Lehmann's and Ritz's bounds from two functions for a particle on the 3-sphere

(a) A particle on the unit 3-sphere has H = −∇² + V with V = (1/2) cos θ + (1/4) cos²θ (ħ²/2m = 1), where θ is the angle from a pole. E₀ < E₁ < … are its levels among functions of θ alone. Enclose E₀ and E₁ with 2 × 2 matrices.
(b) As in (a), with V = cos θ + (1/4) cos²θ.
(c) As in (a), with V = 2 cos θ + (1/4) cos²θ.

Bounds, including those on roots, are rounded outwards (lower ones down, upper ones up). Percentage gaps come from the rounded numbers as printed.

(a) Here ∇²ψ = ψ″ + 2ψ′ cot θ, with weight sin²θ. With c = cos θ ∈ [−1, 1], V = c²/4 + c/2.

Without V, level n is n(n + 2). Since
  V + 1/4 = c²/4 + c/2 + 1/4 = (1/4)(c + 1)² ≥ 0
min–max gives E₂ ≥ 8 − 1/4 = 31/4.

Put K = H − 31/4, and take χ₁ = 1 and χ₂ = c. Then Kχ₁ = c²/4 + c/2 − 31/4 and Kχ₂ = c³/4 + c²/2 − 19c/4. Averaging over the normalized measure, ⟨cⁿ⁺²⟩/⟨cⁿ⟩ = (n + 1)/(n + 4) and odd moments vanish, so ⟨c²⟩ = 1/4, ⟨c⁴⟩ = 1/8 and ⟨c⁶⟩ = 5/64. Then
  A₁₁ = (χ₁, Kχ₁) = ⟨c²/4 + c/2 − 31/4⟩ = 1/16 − 31/4 = −123/16
  A₁₂ = (χ₁, Kχ₂) = ⟨c³/4 + c²/2 − 19c/4⟩ = 1/8
  A₂₂ = (χ₂, Kχ₂) = ⟨c⁴/4 + c³/2 − 19c²/4⟩ = 1/32 − 19/16 = −37/32
  B₁₁ = (Kχ₁, Kχ₁) = ⟨c⁴/16 + c³/4 − 29c²/8 − 31c/4 + 961/16⟩ = 1/128 − 29/32 + 961/16 = 7573/128
  B₁₂ = (Kχ₁, Kχ₂) = ⟨c⁵/16 + c⁴/4 − 23c³/8 − 25c²/4 + 589c/16⟩ = 1/32 − 25/16 = −49/32
  B₂₂ = (Kχ₂, Kχ₂) = ⟨c⁶/16 + c⁵/4 − 17c⁴/8 − 19c³/4 + 361c²/16⟩ = 5/1024 − 17/64 + 361/64 = 5509/1024
and the overlaps are S = [[1, 0], [0, 1/4]]. A is negative definite, with determinant 4543/512.

Write E = 31/4 − s. Ritz's det(A + sS) = 0 is 128s² − 1576s + 4543 = 0, with roots of at least 7.707773 and 4.604726. Lehmann's det(B + sA) = 0 is 1163008s² − 14337112s + 41412329 = 0, with roots of at most 7.708009 and 4.619605. The latter is Ritz's method for 1/K on the vectors Kχ, and gives lower bounds on E₀ and E₁, since K has no third negative level.

So 0.041991 ≤ E₀ ≤ 0.042227 and 3.130395 ≤ E₁ ≤ 3.145274, gaps of 0.0076% and 0.48% of the numerical spacing. The uncertified numerical values are 0.0420037 and 3.1321241.

(b) With c = cos θ ∈ [−1, 1], V = c²/4 + c.

Without V, level n is n(n + 2). Since
  V + 3/4 = c²/4 + c + 3/4 = (c + 1)(c/4 + 3/4) ≥ 0
min–max gives E₂ ≥ 8 − 3/4 = 29/4.

Put K = H − 29/4, and take χ₁ = 1 and χ₂ = c. Then Kχ₁ = c²/4 + c − 29/4 and Kχ₂ = c³/4 + c² − 17c/4. Averaging over the normalized measure, ⟨cⁿ⁺²⟩/⟨cⁿ⟩ = (n + 1)/(n + 4) and odd moments vanish, so ⟨c²⟩ = 1/4, ⟨c⁴⟩ = 1/8 and ⟨c⁶⟩ = 5/64. Then
  A₁₁ = (χ₁, Kχ₁) = ⟨c²/4 + c − 29/4⟩ = 1/16 − 29/4 = −115/16
  A₁₂ = (χ₁, Kχ₂) = ⟨c³/4 + c² − 17c/4⟩ = 1/4
  A₂₂ = (χ₂, Kχ₂) = ⟨c⁴/4 + c³ − 17c²/4⟩ = 1/32 − 17/16 = −33/32
  B₁₁ = (Kχ₁, Kχ₁) = ⟨c⁴/16 + c³/2 − 21c²/8 − 29c/2 + 841/16⟩ = 1/128 − 21/32 + 841/16 = 6645/128
  B₁₂ = (Kχ₁, Kχ₂) = ⟨c⁵/16 + c⁴/2 − 15c³/8 − 23c²/2 + 493c/16⟩ = 1/16 − 23/8 = −45/16
  B₂₂ = (Kχ₂, Kχ₂) = ⟨c⁶/16 + c⁵/2 − 9c⁴/8 − 17c³/2 + 289c²/16⟩ = 5/1024 − 9/64 + 289/64 = 4485/1024
and the overlaps are S = [[1, 0], [0, 1/4]]. A is negative definite, with determinant 3763/512.

Write E = 29/4 − s. Ritz's det(A + sS) = 0 is 128s² − 1448s + 3763 = 0, with roots of at least 7.267065 and 4.045434. Lehmann's det(B + sA) = 0 is 963328s² − 10959000s + 28766025 = 0, with roots of at most 7.267119 and 4.109069.

So −0.017119 ≤ E₀ ≤ −0.017065 and 3.140931 ≤ E₁ ≤ 3.204566, gaps of 0.0017% and 2.0% of the numerical spacing. The uncertified numerical values are −0.0171059 and 3.1535383.

(c) With c = cos θ ∈ [−1, 1], V = c²/4 + 2c.

Without V, level n is n(n + 2). Since
  V + 7/4 = c²/4 + 2c + 7/4 = (c + 1)(c/4 + 7/4) ≥ 0
min–max gives E₂ ≥ 8 − 7/4 = 25/4.

Put K = H − 25/4, and take χ₁ = 1 and χ₂ = c. Then Kχ₁ = c²/4 + 2c − 25/4 and Kχ₂ = c³/4 + 2c² − 13c/4. Averaging over the normalized measure, ⟨cⁿ⁺²⟩/⟨cⁿ⟩ = (n + 1)/(n + 4) and odd moments vanish, so ⟨c²⟩ = 1/4, ⟨c⁴⟩ = 1/8 and ⟨c⁶⟩ = 5/64. Then
  A₁₁ = (χ₁, Kχ₁) = ⟨c²/4 + 2c − 25/4⟩ = 1/16 − 25/4 = −99/16
  A₁₂ = (χ₁, Kχ₂) = ⟨c³/4 + 2c² − 13c/4⟩ = 1/2
  A₂₂ = (χ₂, Kχ₂) = ⟨c⁴/4 + 2c³ − 13c²/4⟩ = 1/32 − 13/16 = −25/32
  B₁₁ = (Kχ₁, Kχ₁) = ⟨c⁴/16 + c³ + 7c²/8 − 25c + 625/16⟩ = 1/128 + 7/32 + 625/16 = 5029/128
  B₁₂ = (Kχ₁, Kχ₂) = ⟨c⁵/16 + c⁴ + 13c³/8 − 19c² + 325c/16⟩ = 1/8 − 19/4 = −37/8
  B₂₂ = (Kχ₂, Kχ₂) = ⟨c⁶/16 + c⁵ + 19c⁴/8 − 13c³ + 169c²/16⟩ = 5/1024 + 19/64 + 169/64 = 3013/1024
and the overlaps are S = [[1, 0], [0, 1/4]]. A is negative definite, with determinant 2347/512.

Write E = 25/4 − s. Ritz's det(A + sS) = 0 is 128s² − 1192s + 2347 = 0, with roots of at least 6.4851 and 2.8273. Lehmann's det(B + sA) = 0 is 600832s² − 5803288s + 12348665 = 0, with roots of at most 6.4938 and 3.165.

So −0.2438 ≤ E₀ ≤ −0.2351 and 3.0850 ≤ E₁ ≤ 3.4227, gaps of 0.25% and 9.7% of the numerical spacing. The uncertified numerical values are −0.24138 and 3.22694.